A one-dimensional mixture of four Bose gases with contact repulsion

Spinless particles fill an infinite line, with ħ = 1, total density 1 and pair potentials λc δ(x − x′). We bound the ground-state energy per particle, E, at λ = 0.05, 0.2, 1 and 10.

Species | Density | Mass | c with A | c with B | c with C | c with D
A (boson) | 0.1 | 1 | 2 | 2 | 0 | 2
B (boson) | 0.5 | 1.25 | 2 | 4 | 1 | 3
C (boson) | 0.3 | 1 | 0 | 1 | 6 | 2
D (boson) | 0.1 | 2 | 2 | 3 | 2 | 3

Bounds on E and e(γ) are rounded outwards (lower ones down, upper ones up). Gaps come from the printed numbers.

A Lieb–Liniger gas of density n, inverse mass μ and coupling g has the energy density μn³e(γ)/2, with γ = g/(μn). Here e rises from γ at weak coupling to π²/3, and is enclosed from its integral equation, at the unrounded γ. The lowest state of any symmetry is bosonic, so this is a lower bound for any set of species that share μ and g. Split H into such pieces, where the μ's of those that hold a species add to at most its 1/mass, and the g's of those that hold a pair to at most its λc. The pieces' energies add to a lower bound.

λ | Piece | n | μ | g | γ | e(γ) ≥ | Energy
0.05 | ABD | 0.7 | 0.32 | 0.1 | 0.446 | 0.3326 | 0.01825
0.05 | BCD | 0.9 | 0.18 | 0.05 | 0.309 | 0.2420 | 0.01588
0.05 | B | 0.5 | 0.3 | 0.05 | 0.333 | 0.2588 | 0.00485
0.05 | C | 0.3 | 0.82 | 0.25 | 1.02 | 0.6470 | 0.00716
So E ≥ 0.0461. Unused coupling: CD 0.05.
0.2 | ABD | 0.7 | 0.31 | 0.388 | 1.79 | 0.9742 | 0.05179
0.2 | BCD | 0.9 | 0.19 | 0.2 | 1.17 | 0.7194 | 0.04982
0.2 | AB | 0.6 | 0.022 | 0.012 | 0.909 | 0.5938 | 0.00141
0.2 | B | 0.5 | 0.278 | 0.2 | 1.44 | 0.8370 | 0.01454
0.2 | C | 0.3 | 0.81 | 1 | 4.12 | 1.607 | 0.01757
So E ≥ 0.1351. Unused coupling: AD 0.012, BD 0.012, CD 0.2, DD 0.012.
1 | ABD | 0.7 | 0.22 | 1.3 | 8.44 | 2.187 | 0.0825
1 | BCD | 0.9 | 0.276 | 1 | 4.03 | 1.589 | 0.1599
1 | AB | 0.6 | 0.17 | 0.68 | 6.67 | 2.003 | 0.0368
1 | A | 0.1 | 0.61 | 0.02 | 0.328 | 0.2551 | 0.0001
1 | B | 0.5 | 0.134 | 1.02 | 15.2 | 2.580 | 0.0216
1 | C | 0.3 | 0.724 | 5 | 23.0 | 2.788 | 0.0272
1 | D | 0.1 | 0.004 | 0.7 | 1750 | 3.282 | 7×10⁻⁶
So E ≥ 0.328. Unused coupling: AB 0.02, AD 0.7, BD 0.7, CD 1.
10 | BCD | 0.9 | 0.5 | 6.9 | 15.3 | 2.5845 | 0.4710
10 | BC | 0.8 | 0.3 | 3.1 | 12.9 | 2.4817 | 0.1906
10 | A | 0.1 | 1 | 20 | 200 | 3.2250 | 0.0016
10 | C | 0.3 | 0.2 | 50 | 833 | 3.2741 | 0.0088
So E ≥ 0.672. Unused coupling: AB 20, AD 20, BB 30, BD 23.1, CD 13.1, DD 23.1.

From above, a group of species shares one Lieb–Liniger wavefunction, with μ averaged over its particles and g over its pairs. Groups that overlap are independent, and add the mean field λc n n′ for each two of their species. Separate domains divide the line; n is then the density inside one, and its energy is weighted by its share.

λ | Group | Domain (share) | n | μ | g | γ | e(γ) ≤ | Energy
0.05 | ABD | 1 (1) | 0.7 | 11/14 | 159/980 | 0.295 | 0.2327 | 0.03136
0.05 | C | 1 (1) | 0.3 | 1 | 0.3 | 1.00 | 0.6393 | 0.00863
Mean field adds 0.01050, so E ≤ 0.0505.
0.2 | AB | 1 (0.89) | 60/89 | 5/6 | 61/90 | 1.21 | 0.73629 | 0.08366
0.2 | C | 1 (0.89) | 30/89 | 1 | 1.2 | 3.56 | 1.4892 | 0.02538
0.2 | D | 2 (0.11) | 10/11 | 0.5 | 0.6 | 1.32 | 0.78662 | 0.01625
Mean field adds 0.03371, so E ≤ 0.1590.
1 | AB | 1 (0.89) | 60/89 | 5/6 | 61/18 | 6.03 | 1.924 | 0.2186
1 | C | 1 (0.89) | 30/89 | 1 | 6 | 17.8 | 2.666 | 0.0454
1 | D | 2 (0.11) | 10/11 | 0.5 | 3 | 6.60 | 1.996 | 0.0412
Mean field adds 0.1685, so E ≤ 0.474.
10 | A | 1 (0.36) | 5/18 | 1 | 20 | 72.0 | 3.115 | 0.0120
10 | C | 1 (0.36) | 5/6 | 1 | 60 | 72.0 | 3.115 | 0.3245
10 | B | 2 (0.55) | 10/11 | 0.8 | 40 | 55.0 | 3.064 | 0.5064
10 | D | 3 (0.09) | 10/9 | 0.5 | 30 | 54.0 | 3.060 | 0.0944
So E ≤ 0.938.

Method | λ = 0.05 | λ = 0.2 | λ = 1 | λ = 10
E ≥, pieces of one species (0.03 s per λ) | 0.0275 | 0.0753 | 0.154 | 0.204
E ≥, pieces of up to two species (0.1 s) | 0.0425 | 0.1235 | 0.290 | 0.557
E ≥, pieces of up to three species (0.1 s) | 0.0461 | 0.1351 | 0.328 | 0.672
E ≥, pieces of up to four species (0.2 s) | 0.0461 | 0.1351 | 0.328 | 0.672
E ≤, all independent | 0.0516 | 0.1714 | 0.635 | 5.005
E ≤, one group | 0.0539 | 0.1810 | 0.575 | 1.230
E ≤, all apart | 0.0839 | 0.2652 | 0.728 | 1.271
E ≤, best grouping | 0.0505 | 0.1590 | 0.474 | 0.938
best gap/upper bound | 8.7% | 15% | 31% | 28%